Ground-state energy of soft matter in the plane with the dome-shaped repulsion max(0, 1 − (r/2.5)²)²

Identical classical particles lie in the plane at mean density 1, with the pair energy v(r) = max(0, 1 − (r/2.5)²)². They may coincide. Bound e₀, the infimum of the energy per particle e over all periodic configurations, with any cell and any number of particles in it.

Bounds are rounded outwards (lower ones down, upper ones up) after allowing for numerical error, which can move even a round value. Unless stated otherwise, gaps come from the printed bounds.

Poisson summation gives, for any smooth and rapidly falling radial h,
e = [ĥ(0) − h(0)]/2 + ½ Σ n (v − h)(r) + ½ Σ m ĥ(k),
where n is the mean number of partners at distance r, m ≥ 0 is the Bragg intensity at |k| > 0 (1 for each reciprocal vector of a lattice), and transforms use exp(−2πik·x). The first term is Cohn and Kumar's bound if h ≤ v and ĥ ≥ 0. Numerically v̂(0) = 6.54499, and v̂ dips to −0.19 at k = 0.49, so h = v isn't allowed. The triangular crystal has its first Bragg shell at 1.075, and putting that at the dip would take (1.075/0.49)² = 4.8 particles per site.

The best trial crystal from a wider scan, and four of its rivals, with each pair on a site costing v(0) = 1. Both v and e use the unrounded r, and e covers all shells, with the tail bounded.
crystal | per site | first three r (n) on other sites | v(r) | e, at most
triangular | 5 | 2.403 (30), 4.162 (30), 4.806 (30) | 0.00581, 0, 0 | 2.08719
triangular | 4 | 2.149 (24), 3.722 (24), 4.298 (24) | 0.0681, 0, 0 | 2.318
square | 5 | 2.236 (20), 3.162 (20), 4.472 (20) | 0.0400, 0, 0 | 2.401
triangular | 6 | 2.632 (36), 4.559 (36), 5.264 (36) | 0, 0, 0 | 2.501
square | 6 | 2.449 (24), 3.464 (24), 4.899 (24) | 0.00160, 0, 0 | 2.520

A certificate of degree 3. With x = 0.2πr² and y = πk²/0.2, the transform takes x, x², x³ times e⁻ˣ to 1 − y, 2 − 4y + y², 6 − 18y + 9y² − y³ times 0.2^(−1) e⁻ʸ. So
h = (0.9998 + 0.1165x + 0.1543x² − 0.06789x³) e⁻ˣ has
ĥ = 0.2^(−1) (1.01756 + 0.48832y − 0.45671y² + 0.06789y³) e⁻ʸ.
Interval arithmetic proves h ≤ v and ĥ ≥ 0. It's nearly tight at r = 0 (v = 1.000, h = 0.9998), r = 2.38 (v = 0.008779, h = 0.008776) and k = 0.49 (ĥ = 0.00057). With ĥ(0) = 5.0878 it gives e₀ ≥ 2.044.

Higher degrees, verified in the same way, with the best of five widths. Gaps are relative to the correlation energy, 1.185, by which the upper bound undercuts the 3.272 of uncorrelated particles. The shells (uncertified) are the first with a weight over 0.001 in the relaxed optimum, the cheapest n, m ≥ 0 that obey Poisson's formula to that degree. No configuration need have them.
degree | x/πr² | r (n) | k (m) | lower bound | gap | seconds (for that width)
3 | 0.2 | 0 (3.82), 2.378 (30.2) | 0.494 (6.27) | 2.0453 | 3.5% | 0.04
7 | 0.2 | 0 (3.88), 2.375 (29.4), 4.241 (45.5) | 0.487 (6.03), 0.87 (9.34) | 2.07806 | 0.77% | 0.08
15 | 0.2 | 0 (3.88), 2.375 (29.3), 4.116 (29.7) | 0.486 (6), 0.843 (6.07) | 2.08171 | 0.46% | 0.1
27 | 0.3 | 0 (3.88), 2.375 (29.3), 4.113 (29.3) | 0.486 (6), 0.842 (6) | 2.08177 | 0.46% | 0.2
Degree 41 gave no better verified bound. So 2.08177 ≤ e₀ ≤ 2.08719.

The gap, from unrounded values, shell by shell in the best trial state:
shell | n or m | share of gap
r = 0 | 4 | under 0.1%
r = 2.403 | 30 | 72.6%
r = 4.162 | 30 | 1.2%
k = 0.481 | 6 | 23.7%
k = 0.832 | 6 | 1.4%
k = 0.961 | 6 | 0.5%
Farther shells supply 0.6%.

The last h also proves e₀ ≥ 2.58177ρ − 0.5 at every density ρ. If no two particles are closer than r₀, h ≤ v is only needed beyond it, and degree 41 gives e ≥ 2.08295 for r₀ = 0.05, e ≥ 2.08659 for r₀ = 0.1 and e ≥ 2.1490 for r₀ = 0.2. So no configuration that keeps all particles 0.2 apart can reach e₀.